Two strictly correlated electrons in a Gaussian dot with a Gaussian core

In the continuous plane, two electrons have a density ρ that is the sum of a part ∝ exp(−r²), holding 1, and a part ∝ exp(−r²/4), holding 1. Pairs at distance d repel with w = exp(−d/5)/d. V is the least mean repulsion of any plan, a joint distribution of the two positions with density ρ.

Bounds on the repulsion are rounded outwards (lower ones down, upper ones up). Gaps come from the printed numbers.

The distance is at most r₁ + r₂, with equality on opposite sides of the centre. Its mean is therefore at most ∫rρ ≈ 1·0.8862 + 1·1.772 ≈ 2.658, and as w is falling and convex, V ≥ w(∫rρ) ≥ 0.221. Convexity also makes it best to match small radii with large ones, since swapping partners brings two distances closer together whenever one pair has both larger radii. With N(r) the mean number within r, the optimal plan has N(r₁) = t and N(r₂) = 2 − t, for t uniform in (0, 1). The two radii meet at r = 1.14.

To bound its energy, cut t into K equal slices. Since w is convex, a pair's mean repulsion in a slice is at least w at its mean distance (Jensen), and at most the chord of w there, drawn across all distances that the positions' ranges allow (w at the least, if they are unbounded). For K = 5, with the chords from unrounded radii:
t | inner radius | outer radius | mean distance | repulsion ≥ | ≤
0 to 0.2 | 0 to 0.415 | 2.54 to ∞ | 0.2724 + 3.184 | 0.144 | 0.237
0.2 to 0.4 | 0.415 to 0.610 | 1.97 to 2.54 | 0.516 + 2.23 | 0.210 | 0.218
0.4 to 0.6 | 0.610 to 0.783 | 1.61 to 1.97 | 0.6973 + 1.777 | 0.246 | 0.252
0.6 to 0.8 | 0.783 to 0.953 | 1.35 to 1.61 | 0.867 + 1.47 | 0.268 | 0.272
0.8 to 1 | 0.953 to 1.14 | 1.14 to 1.35 | 1.0427 + 1.2371 | 0.278 | 0.282

Averaging over the slices, with the last upper bound standing for V in gap/V:
K | V ≥ | V ≤ | gap/V | time
1 | 0.221 | 0.702 | 209% | <0.01 s
2 | 0.226 | 0.344 | 51% | <0.01 s
5 | 0.2292 | 0.2522 | 10% | <0.01 s
20 | 0.23042 | 0.23269 | 0.98% | 0.02 s
100 | 0.230549 | 0.230757 | 0.090% | 0.1 s
500 | 0.2305615 | 0.2305850 | 0.010% | 0.5 s

The dual certificate is the Kantorovich potential u, with u′(r) = w′(r + f), where f is the partner's radius, and u(∞) = 0. Then u(r₁) + u(r₂) − w(d) is greatest on the plan, where it equals 0.551, so V = ∫ρu − 0.551. Uncertified values:
r | N(r) | f | w(r + f) | u(r) | u(f)
0.09 | 0.010 | 4.29 | 0.095 | 0.548 | 0.098
0.2 | 0.049 | 3.47 | 0.131 | 0.543 | 0.139
0.36 | 0.153 | 2.741 | 0.173 | 0.530 | 0.194
0.52 | 0.302 | 2.21 | 0.212 | 0.514 | 0.249
0.65 | 0.445 | 1.875 | 0.239 | 0.497 | 0.293
0.78 | 0.597 | 1.61 | 0.259 | 0.477 | 0.333
0.91 | 0.750 | 1.404 | 0.272 | 0.455 | 0.368
1 | 0.853 | 1.285 | 0.277 | 0.439 | 0.389
1.2 | 1.065 | 1.074 | 0.279 | 0.404 | 0.426
1.5 | 1.325 | 0.846 | 0.267 | 0.352 | 0.466
2 | 1.614 | 0.598 | 0.229 | 0.276 | 0.504
2.8 | 1.859 | 0.345 | 0.170 | 0.189 | 0.532